CH₃ torsion in iodoethane: the A–E splitting

The CH₃ group of iodoethane (SMILES CCI) turns about its C–C bond. In cm⁻¹, on 2π-periodic functions,

H = −5.81 d²/dφ² + V, V = 1318(1 − cos 3φ)/2 + 5(1 − cos 6φ)/2.

V was fitted to MP2/def2-TZVPP energies along a relaxed scan, and F = 5.81 comes from the reduced moment of inertia; the rounded numbers define H.

H mixes the waves exp(imφ) only within a class of m modulo 3. Let E_A and E_E be the lowest levels for m ≡ 0 and m ≡ 1, and bound δ = E_E − E_A. All claims are about this model, not about experiment.

Bounds, including derived ones, are rounded outwards (lower ones down, upper ones up). Widths, ratios and the difference of two Ritz values come from the printed numbers.

With c = cos 3φ, V = 664 − 659c − 5c² ≥ 0. The positive function exp(bc) has local energy Hψ/ψ = V + 52.29(bc − b²(1 − c²)). At b = 2.4 that is 362.8096 − 533.504c + 296.1904c², least at c = 0.901, so by Barta's inequality both levels are at least 122.57.

In plane waves the diagonal is 5.81m² + 661.5, and m is coupled to m ± 3 by −329.5 and to m ± 6 by −1.25. For E_E keep the 5 waves m = −5, −2, 1, 4, 7, whose diagonal entries are 806.75, 684.74, 667.31, 754.46, 946.19. The lowest eigenvector of this block is about (0.277, 0.553, 0.627, 0.438, 0.181), and gives E_E ≤ 145.4.

Since V ≥ 0 and E_E ≤ 145.4, on the omitted waves H − E_E is at least the diagonal matrix 5.81m² − 145.4, which is 226.44 at m = −8, 435.6 at m = 10, 557.61 at m = −11 and 836.49 at m = 13, and larger beyond. Eliminating them (a Schur complement) therefore takes at most Σₘ H_am H_mb/(5.81m² − 145.4) from the block, as a matrix in a and b. The corners lose 329.5²/226.44 + 1.25²/557.61 = 479.47 at m = −5 and 329.5²/435.6 + 1.25²/836.49 = 249.24 at m = 7; the off-diagonal entries beside them lose 1.82 and 0.946, and the diagonal loses 0.00690 at m = −2 and 0.00359 at m = 4. With 41 subtracted from its diagonal, the lowered block has the positive pivots 286.3, 260.3, 205.5, 180.1, 42. So E_E ≥ 41.

Keeping more waves of least |m| in each class gives (fewer than 3 do not bound δ, and are left out):

waves | E_A | E_E | δ | width/final δ | time
3 | ≤ 220.4 | ≤ 225.0 | no bound | – | 3 ms
5 | [88.5, 143.1] | [41, 145.4] | [−103, 57] | 3.2×10⁷ | 20 ms
7 | [127.3, 130.2] | [126.3, 130.7] | [−3.9, 3.4] | 1500000 | 30 ms
9 | [128.72, 128.83] | [128.68, 128.87] | [−0.15, 0.15] | 61000 | 50 ms
11 | [128.7575, 128.7601] | [128.7567, 128.7618] | [−0.0034, 0.0043] | 1600 | 60 ms
13 | [128.758187, 128.758225] | [128.758181, 128.758265] | [−5×10⁻⁵, 8×10⁻⁵] | 26 | 80 ms
15 | [128.75819537, 128.75819572] | [128.75820020, 128.75820111] | [4.4×10⁻⁶, 5.8×10⁻⁶] | 0.28 | 100 ms
17 | [128.7581954303, 128.7581954326] | [128.7582003655, 128.7582003719] | [4.9329×10⁻⁶, 4.9416×10⁻⁶] | 0.0018 | 100 ms
19 | [128.758195430687, 128.758195430697] | [128.758200366477, 128.758200366508] | [4.935780×10⁻⁶, 4.935821×10⁻⁶] | 8.3×10⁻⁶ | 200 ms

With 3 waves the omitted floor, 209.16 at |m| = 6, is not above the rounded upper bound 220.4, so E_A has no Schur bound. Barta's bound misses E_A by 6.2, or 1300000 times δ, and the Schur bound overtakes it with 7 waves. The two levels' brackets separate with 15 waves. The difference of two Ritz values is no bound: with 13 waves it is 4.0×10⁻⁵. For iodoethane the splitting is 147.97 to 147.98 kHz, 8.50×10⁻⁷ of the free rotor's value 5.81 cm⁻¹.

Changing one thing at a time:

change | waves | E_A | δ | lower end/4.935780×10⁻⁶
CD₃ (F = 3.15) | 25 | [95.498, 95.499] | [3.173×10⁻⁹, 3.174×10⁻⁹] | 0.000643
CT₃ (F = 2.25) | 29 | [80.960, 80.961] | [1.957×10⁻¹¹, 1.958×10⁻¹¹] | 3.96×10⁻⁶
cos 6φ term dropped | 19 | [127.90, 127.91] | [5.10714×10⁻⁶, 5.10718×10⁻⁶] | 1.03
coefficient 1318 lowered to 1100 | 17 | [117.46, 117.47] | [2.429×10⁻⁵, 2.430×10⁻⁵] | 4.92
coefficient 1318 raised to 1500 | 21 | [137.48, 137.49] | [1.427×10⁻⁶, 1.428×10⁻⁶] | 0.289

Without the term in cos 6φ H is Mathieu's operator with q = 1318/52.29 ≈ 25.2056. The deep-well formula 313.74·√(2/π)·q^(3/4)·exp(−4√q) gives 5.347×10⁻⁶, which is 1.05 times the certified 5.10714×10⁻⁶.

Gaps and ratios use the printed bounds unless stated. Intermediate decimals and uncertified values are each rounded from full precision. The final splitting is the row with 19 waves.